Bazley's bounds for two particles in a three-dimensional trap, with Rydberg-dressed repulsion

Two particles in ℝ³ have H = ½(p₁² + p₂² + r₁² + r₂²) + V in oscillator units, with V = 500/(1 + r⁶) at distance r. E is the second level with relative angular momentum 4 (as for bosons) and an unexcited centre of mass.

Bounds are rounded outwards (lower ones down, upper ones up). Gaps and other percentages come from the printed numbers.

Write the state as f(r) times the free r⁴ exp(−r²/4). On f, H = 7 + K + V, and means ⟨…⟩ have the weight r¹⁰ exp(−r²/2). Here Krᵏ = k rᵏ − k(k + 9) rᵏ⁻², so Kr² = −22 + 2r². ⟨Krᵏ⟩ = 0 gives ⟨r²⟩ = 11, ⟨r⁴⟩ = 143, ⟨r⁶⟩ = 2145, ⟨r⁸⟩ = 36465 and ⟨r¹⁰⟩ = 692835.

K has eigenfunctions f₀ = 1 and f₁ = 1 − (1/11)r², at 0 and 2, and ⟨f₁²⟩ = ⟨1 − (2/11)r² + (1/121)r⁴⟩ = 1 − 2 + 13/11 = 2/11. If P projects on the first n, Schwarz's inequality gives Bazley's V ≥ P(PV⁻¹P)⁻¹P. K plus this smaller operator is an n × n matrix with all other levels untouched, so its levels are lower bounds. V⁻¹ = (1 + r⁶)/500 needs
⟨f₀|1 + r⁶|f₀⟩ = ⟨1 + r⁶⟩ = 1 + 2145 = 2146
⟨f₀|1 + r⁶|f₁⟩ = ⟨1 − (1/11)r² + r⁶ − (1/11)r⁸⟩ = 1 − 1 + 2145 − 3315 = −1170
⟨f₁|1 + r⁶|f₁⟩ = ⟨1 − (2/11)r² + (1/121)r⁴ + r⁶ − (2/11)r⁸ + (1/121)r¹⁰⟩ = 13652/11.
Normalized, V⁻¹ ≈ [[4.292, −5.488], [−5.488, 13.65]], which is inverted before rounding.
For n = 2, inverting and adding K gives [[0.479, 0.193], [0.193, 2.151]], with second eigenvalue 1.315 + √(0.836² + 0.193²) ≈ 2.173 < 4, so E − 7 ≥ 2.172.

Rayleigh–Ritz in the same functions gives upper bounds. Here are the bounds on E − 7, with gaps relative to V's shift of this level, about 0.929.
n | lower | upper | gap
2 | 2.172 | 5.638 | 373%
3 | 2.513 | 2.978 | 50%
4 | 2.777 | 2.940 | 18%
8 | 2.9245 | 2.9331 | 0.93%
16 | 2.92802 | 2.92882 | 0.086%
32 | 2.928741 | 2.928763 | 0.0024%
The last step divides the gap by 0.086/0.0024 ≈ 36, and 95% of the rest is the lower bound's, measured from the middle of the final enclosure. Inner projections and Rayleigh–Ritz on 24 powers of r, odd ones included (0.30 s), give 2.92876163 ≤ E − 7 ≤ 2.92876203. Altogether 9.92876163 ≤ E ≤ 9.92876203.